Temple and Lehmann bounds for the Gaussian well in the d wave

In the continuum in three dimensions, H = −∇² + V(r) (ħ = 1, mass ½), with V(r) = −60e^(−r²). Bound the lowest level E with ℓ = 2, using N-term polynomials in r times r³ e^(−4r) or in r² times r³ e^(−2.5r²) as reduced radial functions. Errors are relative to the binding energy.

Bounds are rounded outwards (lower ones down, upper ones up), and Temple's parameter ρ is rounded down. Errors and the gap come from the printed numbers.

Temple's bound, E ≥ ⟨H⟩ − σ²/(ρ − ⟨H⟩) with σ² = ⟨H²⟩ − ⟨H⟩², follows from (H − E)(H − ρ) ≥ 0. It needs a ρ above ⟨H⟩ and no higher than the rest of this sector's spectrum. Interval arithmetic shows V + 6/r² ≥ 8.568144/sinh²(1.2r) − 65.639376 sech²(1.2r). That Pöschl–Teller potential, a constant plus α²s(s − 1)/sinh²(αr) − α²b(b + 1) sech²(αr) with α = 1.2, s = 2.99 and b = 6.27, adds −α²(b − s − 2n)² to that constant for n nodes. It therefore has its second level at −(1.2·1.28)² ≈ −2.36, so take ρ = −2.4. For reference, node counting gives −14.4047211 < E < −14.4047210. The tables give the N-term Ritz upper bound, that state's variance and Temple bound, and Lehmann's lower bound. Brackets give errors from the middle of the node count's interval.

For u = r³ e^(−4r), Hu/u = 24/r − 16 − 60e^(−r²). ⟨1/r⟩ = 4/3 ≈ 1.3333333333 and ⟨e^(−r²)⟩ ≈ 0.49093809159, so ⟨H⟩ ≈ −13.456285. The square is 576/r² − 768/r + 256 − 2880e^(−r²)/r + 1920e^(−r²) + 3600e^(−2r²), so ⟨H²⟩ ≈ 1228.8000 − 1024.0000 + 256.0000 − 2227.7228 + 942.6011 + 1049.5790 ≈ 225.2573 and σ² ≈ 44.1857. Temple subtracts 44.1857/11.0563 ≈ 3.996.
With u normalized and ru added, the matrices of 1, H and H² are S ≈ [[1, 0.875], [0.875, 0.875]], H ≈ [[−13.4563, −11.4075], [−11.4075, −9.46686]] and G ≈ [[225.257, 162.683], [162.683, 136.038]]. From the unrounded entries, Ritz's equation is λ² + 11.6839λ − 25.0793 ≈ 0. Lehmann's bound, the best Temple bound in the span, is the root below ρ of det(G − ρH − λ(H − ρS)), here λ² − 30.0548λ − 686.976 ≈ 0.
N | Ritz | its σ² | its Temple bound | Lehmann
1 | −13.45 (6.6%) | 44.2 | −17.5 (21%) | −17.5 (21%)
2 | −13.53 (6.1%) | 57.0 | −18.7 (30%) | −15.19 (5.5%)
3 | −14.112 (2.0%) | 12.4 | −15.18 (5.4%) | −14.71 (2.1%)
4 | −14.369 (0.25%) | 3.11 | −14.63 (1.6%) | −14.58 (1.2%)
6 | −14.388 (0.12%) | 2.08 | −14.57 (1.1%) | −14.454 (0.34%)
8 | −14.40411 (0.0042%) | 0.141 | −14.416 (0.078%) | −14.4122 (0.052%)
At N = 8 (0.8 s), the Ritz state's innermost 1% of probability carries 75% of σ², and its outermost 1% carries 5%.

For u = r³ e^(−2.5r²), Hu/u = 35 − 25r² − 60e^(−r²). ⟨r²⟩ = 0.7 and ⟨e^(−r²)⟩ = 125√30/1296 ≈ 0.52828179, so ⟨H⟩ ≈ −14.196907. The square is 1225 − 1750r² + 625r⁴ − 4200e^(−r²) + 3000r²e^(−r²) + 3600e^(−2r²), so ⟨H²⟩ ≈ 1225.0000 − 1225.0000 + 393.7500 − 2218.7835 + 924.4931 + 1108.8030 ≈ 208.2626 and σ² ≈ 6.7104. Temple subtracts 6.7104/11.797 ≈ 0.5688.
Adding r²u gives S ≈ [[1, 0.7], [0.7, 0.63]], H ≈ [[−14.1969, −9.73986], [−9.73986, −6.3424]] and G ≈ [[208.263, 145.565], [145.565, 106.355]]. From the unrounded entries, Ritz's equation is λ² + 11.7903λ − 34.4464 ≈ 0. Lehmann's is λ² + 6.66461λ − 118.351 ≈ 0.
N | Ritz | its σ² | its Temple bound | Lehmann
1 | −14.196 (1.4%) | 6.71 | −14.77 (2.5%) | −14.77 (2.5%)
2 | −14.21 (1.4%) | 6.09 | −14.73 (2.3%) | −14.72 (2.2%)
3 | −14.3988 (0.041%) | 0.297 | −14.424 (0.13%) | −14.423 (0.13%)
4 | −14.3988 (0.041%) | 0.300 | −14.424 (0.13%) | −14.418 (0.092%)
6 | −14.40443 (0.0020%) | 0.0174 | −14.4059 (0.0082%) | −14.40541 (0.0048%)
8 | −14.404699 (0.00015%) | 0.001395 | −14.404816 (0.00066%) | −14.404770 (0.00034%)
At N = 8 (40 ms), the Ritz state's innermost 1% of probability carries 11% of σ², and its outermost 1% carries 56%. The node count's ρ = −0.5 would take Lehmann's bound to −14.404744 (0.00016%).

With ρ = −2.4, the tables give at best −14.404770 ≤ E ≤ −14.404699, a gap of 0.00049%.